Ground-state bootstrap of coupled anharmonic modes

On the whole of ℝ⁴, with ħ = 1, H = ½(p_x² + p_y² + p_z² + p_w²) + V and
  V = 0.5x² + x⁴ − y² + 0.25y⁴ + 2z² + z⁴ + 0.5w² + w⁴ + 0.5xw³ − 0.5xyzw + 0.5z³w.
Bound the ground energy E₀ on both sides.

Bounds, including derived ones, are rounded outwards (lower ones down, upper ones up). Widths and growth factors come from the printed numbers.

The ground state is invariant under (x, y, z, w) → (−x, −y, −z, −w). The partial derivatives of V are
  V_x = 4x³ − 0.5yzw + 0.5w³ + x
  V_y = −0.5xzw + y³ − 2y
  V_z = −0.5xyw + 4z³ + 1.5z²w + 4z
  V_w = −0.5xyz + 1.5xw² + 0.5z³ + 4w³ + w
Stationarity, ⟨[H, O]⟩ = 0, gives
  O = xp_x: ⟨p_x²⟩ = 4⟨x⁴⟩ − 0.5⟨xyzw⟩ + 0.5⟨xw³⟩ + ⟨x²⟩
  O = yp_y: ⟨p_y²⟩ = −0.5⟨xyzw⟩ + ⟨y⁴⟩ − 2⟨y²⟩
  O = zp_z: ⟨p_z²⟩ = −0.5⟨xyzw⟩ + 4⟨z⁴⟩ + 1.5⟨z³w⟩ + 4⟨z²⟩
  O = wp_w: ⟨p_w²⟩ = −0.5⟨xyzw⟩ + 1.5⟨xw³⟩ + 0.5⟨z³w⟩ + 4⟨w⁴⟩ + ⟨w²⟩
  O = xp_y − yp_x: −4⟨x³y⟩ − 0.5⟨x²zw⟩ + ⟨xy³⟩ + 0.5⟨y²zw⟩ − 0.5⟨yw³⟩ − 3⟨xy⟩ = 0
  O = xp_z − zp_x: −4⟨x³z⟩ − 0.5⟨x²yw⟩ + 4⟨xz³⟩ + 1.5⟨xz²w⟩ + 0.5⟨yz²w⟩ − 0.5⟨zw³⟩ + 3⟨xz⟩ = 0
So E₀ = ⟨ε⟩, with ε = 3x⁴ − 1.5xyzw + 1.5xw³ + 0.75y⁴ + 3z⁴ + 1.5z³w + 3w⁴ + x² − 2y² + 4z² + w².

Every state has ⟨O†O⟩ ≥ 0, and the ground state also has ⟨O†[H, O]⟩ ≥ 0, as O cannot lower its energy. For O = ∂_x + W, with a polynomial W, these are ⟨P⟩ ≥ 0 and ⟨N⟩ ≥ 0, where
  P = xV_x + W² − W_x, N = ½V_xx − 2WV_x + 0.5|∇W|², and likewise in the other variables.

From below:
  O = ∂_x + 1.4x + 0.1w: P₁ = 4x⁴ − 0.5xyzw + 0.5xw³ + 2.96x² + 0.28xw + 0.01w² − 1.4
  O = ∂_y + 0.2y: P₂ = −0.5xyzw + y⁴ − 1.96y² − 0.2
  O = ∂_z + 2.1z + 0.1w: P₃ = −0.5xyzw + 4z⁴ + 1.5z³w + 8.41z² + 0.42zw + 0.01w² − 2.1
  O = ∂_w + 0.1x + 0.1z + 1.4w: P₄ = −0.5xyzw + 1.5xw³ + 0.5z³w + 4w⁴ + 0.01x² + 0.02xz + 0.28xw + 0.01z² + 0.28zw + 2.96w² − 1.4
  ε − 0.5P₁ − 0.5P₂ − 0.5P₃ − 0.5P₄ = x⁴ − 0.5xyzw + 0.5xw³ + 0.25y⁴ + z⁴ + 0.5z³w + w⁴ − 0.485x² − 0.01xz − 0.28xw − 1.02y² − 0.21z² − 0.35zw − 0.49w² + 2.55
This is 1.15 plus a sum of squares, whose exact Gram matrix has size 9.
Hence E₀ ≥ 1.15.

From above:
  O = ∂_x + 2.7x: N₅ = −21.6x⁴ + 2.7xyzw − 2.7xw³ + 0.6x² + 4.145
  O = ∂_y + 1.3y: N₆ = 1.3xyzw − 2.6y⁴ + 6.7y² − 0.155
  O = ∂_z + 2.7z: N₇ = 2.7xyzw − 21.6z⁴ − 8.1z³w − 15.6z² + 1.5zw + 5.645
  O = ∂_w + 2.6w: N₈ = 2.6xyzw − 7.8xw³ − 2.6z³w − 20.8w⁴ + 1.5xw + 0.8w² + 3.88
  −ε − 0.2N₅ − 0.3N₆ − 0.2N₇ − 0.2N₈ = 1.32x⁴ − 0.49xyzw + 0.6xw³ + 0.03y⁴ + 1.32z⁴ + 0.64z³w + 1.16w⁴ − 1.12x² − 0.3xw − 0.01y² − 0.88z² − 0.3zw − 1.16w² − 2.6875
This equals −3.63 + vᵀGv, where the positive pivots of G's Gaussian elimination show that it is a sum of squares:
  v = (w², zw, z², yz, y², xw, x², 1), G = [1.16, 0, −0.05, 0, 0, 0.3, −0.24, −0.58; 0, 0.1, 0.32, 0, 0, 0, 0, −0.15; −0.05, 0.32, 1.32, 0, −0.089, 0, 0, −0.44; 0, 0, 0, 0.178, 0, −0.245, 0, 0; 0, 0, −0.089, 0, 0.03, 0, 0, −0.005; 0.3, 0, 0, −0.245, 0, 0.48, 0, −0.15; −0.24, 0, 0, 0, 0, 0, 1.32, −0.56; −0.58, −0.15, −0.44, 0, −0.005, −0.15, −0.56, 0.9425], pivots ≈ 1.2, 0.10, 0.29, 0.18, 0.0030, 0.060, 1.2, 0.039
Hence E₀ ≤ 3.63.

Give weight 1 to x, y, z and w and weight 2 to each momentum. Both conditions, for all O up to a total weight, and stationarity, for products of two such O, form a semidefinite program in the moments. Its least and greatest ⟨H⟩ bound E₀, and its duals are checked exactly. The width between the bounds is relative to the zero-point energy, E₀ − min V ≈ 3.45.

constraints | free moments | lower | upper | width | seconds
⟨V⟩ with position moments only | 45 | −1.0001 | none | — | 0.05
weight 2, without ⟨O†[H, O]⟩ ≥ 0 | 39 | 1.29 | none | — | 0.06
weight 2 (19 operators) | 39 | 1.29 | 3.45 | 0.63 | 0.1
weight 3 (55 operators) | 143 | 2.395 | 2.67 | 0.080 | 3

Trial states give E₀ ≤ 2.450 (Hartree product) and E₀ ≤ 2.446 (20 oscillator states a variable).

With constraints left out at weight 3, each bound's distance from the opposite end of the best interval, [2.395, 2.446], grows by the factor in brackets:

restriction | lower | upper
no O above weight 2 mixes three variables | 2.391 (×1.1) | 2.67 (×1.0)
⟨O†O⟩ only without momenta | 0.24 (×43) | 3.32 (×3.4)
no O of weight 3 acts on x | 2.14 (×6.0) | 2.95 (×2.0)
no O of weight 3 acts on z | 2.20 (×4.8) | 2.82 (×1.5)

The same constraints bound other means. The further columns are uncertified.

mean of | certified at weight 3 | a loose optimum at weight 2, without ⟨O†[H, O]⟩ ≥ 0 | Hartree product state
x² | [0.250, 0.262] | 0.35 | 0.26
y² | [0.79, 1.64] | 2.12 | 1.21
z² | [0.1984, 0.2022] | 0.24 | 0.20
w² | [0.251, 0.264] | 0.36 | 0.26
xy | [−0.025, 0.022] | 0.021 | 0 within 10⁻⁴
zw | [−0.0093, −0.0045] | −0.0093 | 0 within 10⁻⁴
yw | [−0.024, 0.025] | −0.0038 | 0 within 10⁻⁴
x⁴ | [0.1820, 0.1916] | 0.13 | 0.18
p_x² | [0.982, 1.008] | 0.71 | 0.99

The covariance of x and y is in [−0.025, 0.022], which leaves its sign open. O = y has zero mean, ⟨O[H, O]⟩ ≤ 0.5001 and ⟨O²⟩ ≥ 0.7976, so E₁ − E₀ ≤ 0.628 (diagonalization gives 0.345). The variance of y is at least 0.79, so the dipole sum rule makes its polarizability at least 4 × 0.79² ≥ 2.496.